Four electrons in a tilted lattice of five wells, in one dimension

Four electrons (ħ = m = 1) move in the continuum between hard walls at x = ±5, in the potential v(x) = −2 cos(πx) + 0.05x. They have the softened Coulomb repulsion w(r) = 1/√(r² + 0.0625). E is the lowest singlet, and E′ the lowest triplet.

Bounds, including those on w, one-electron levels and Onsager's cost, are rounded outwards (lower ones down, upper ones up). Gaps come from the printed numbers.

The lowest one-electron levels are:
orbital | free wavenumber | energy to first order in v | certified at least
1 | (1/10)π | 0.049 + 0 | −0.407
2 | (1/5)π | 0.197 + 0 | −0.243
3 | (3/10)π | 0.444 + 0 | −0.103
4 | (2/5)π | 0.790 + 0 | 0.030
5 | (1/2)π | 1.234 − 1.000 | 0.262
Dropping w gives E ≥ −2 × 0.407 − 2 × 0.243 = −1.300, and w ≥ w(10) ≥ 0.099 for each of six pairs raises that to −0.706.

Onsager: w is positive definite, so the four electrons with countercharges 0.4, 0.5, 0.7 and 0.4 at −4, −2, 0.75 and 4 have energy ≥ 0, self-terms included. In place of their repulsion, v gains 0.4w(|x + 4|) + 0.5w(|x + 2|) + 0.7w(|x − 0.75|) + 0.4w(|x − 4|), at a cost of ½(4 + 0.4² + 0.5² + 0.7² + 0.4²)w(0) + 0.2w(2) + 0.35w(2.75) + 0.28w(3.25) + 0.28w(4.75) + 0.2w(6) + 0.16w(8) ≤ 10.545. The new levels give E ≥ 2 × 0.915 + 2 × 1.208 − 10.545 = −6.299, worse than dropping w.

A preliminary trial state gives E ≤ 1.27. Bazley's inequality w ≥ P[P(w + c)⁻¹P]⁻¹P − c holds for any projection P and shift c > 0. If P keeps the orbital products with energy under the cutoff 1.27 + 6c, all others stay at or above 1.27, and a finite matrix gives the bound. Projected singly, the pairs in the orbitals (1,1,2,2), even or odd under exchange, would trade means for harmonic means:
pair | number | ⟨w⟩ | 1/⟨1/(w + 0.2)⟩ − 0.2
(1,1) even | 1 | 1.227 | 0.707
(1,2) odd | 3 | 0.696 − 0.336 ≈ 0.360 | 0.312
(1,2) even | 1 | 0.696 + 0.336 ≈ 1.032 | 0.567
(2,2) even | 1 | 0.982 | 0.454
First order is about −1.300 + 1.227 + 3 × 0.360 + 1.032 + 0.982 ≈ 3.021. The cutoff 2.47 keeps 108 singlets and gives 1.215. The best trial state's main configurations in the first eight orbitals have these uncertified weights.
orbitals | energy | in that matrix's lowest state | in the best trial state
(1,1,2,5) | −2 × 0.407 − 0.243 + 0.262 = −0.795 | 0.2269 | 0.2236
(1,1,2,3) | −2 × 0.407 − 0.243 − 0.103 = −1.160 | 0.1150 | 0.1100
(1,1,2,2) | −2 × 0.407 − 2 × 0.243 = −1.300 | 0.1128 | 0.1052
(1,1,2,4) | −2 × 0.407 − 0.243 + 0.030 = −1.027 | 0.1011 | 0.0948
(1,2,3,5) | −0.407 − 0.243 − 0.103 + 0.262 = −0.491 | 0.0602 | 0.0559
(1,2,3,3) | −0.407 − 0.243 − 2 × 0.103 = −0.856 | 0.0565 | 0.0541
(2,3,3,4) | −0.243 − 2 × 0.103 + 0.030 = −0.419 | 0.0501 | 0.0519
all others | – | 0.2774 | 0.3045

Rayleigh–Ritz gives upper bounds, and gaps are relative to w's effect, 2.55.
c | cutoff | states | lower | upper | gap | time
0.2 | 2.47 | 108 | 1.215 | 1.258 | 1.7% | 80 ms
0.7 | 5.47 | 323 | 1.2388 | 1.2485 | 0.38% | 0.20 s
1.5 | 10.27 | 995 | 1.2440 | 1.2468 | 0.11% | 1.2 s
At the fixed cutoff 5.47, c = 0.035 gives 1.2334, c = 0.35 gives 1.2367, c = 0.7 gives 1.2388 and c = 0.77 gives only the omitted states' 5.47 − 6 × 0.77 = 0.85. Altogether 1.2440 ≤ E ≤ 1.2468.

The same method encloses the other states.
state | bound without w | main orbitals and weight | lower | upper | minus E
lowest triplet | −1.160 | (1,1,2,5), 25% | 1.2608 | 1.2632 | [0.0140, 0.0192]
lowest quintet | −0.723 | (1,2,3,4), 50% | 1.30781 | 1.30813 | [0.06101, 0.06413]
The ratio of the quintet's excitation energy to the triplet's lies in [3.1, 4.6].

Other repulsions give:
w | E | E′ − E
0.1/√(r² + 0.0625) | [−0.9083, −0.9065] | [0.0968, 0.1017]
0.25/√(r² + 0.0625) | [−0.4440, −0.4349] | [0.0570, 0.0732]
0.5/√(r² + 0.0625) | [0.1895, 0.1991] | [0.0267, 0.0440]
1.5/√(r² + 0.0625) | [2.2019, 2.2045] | [0.0061, 0.0141]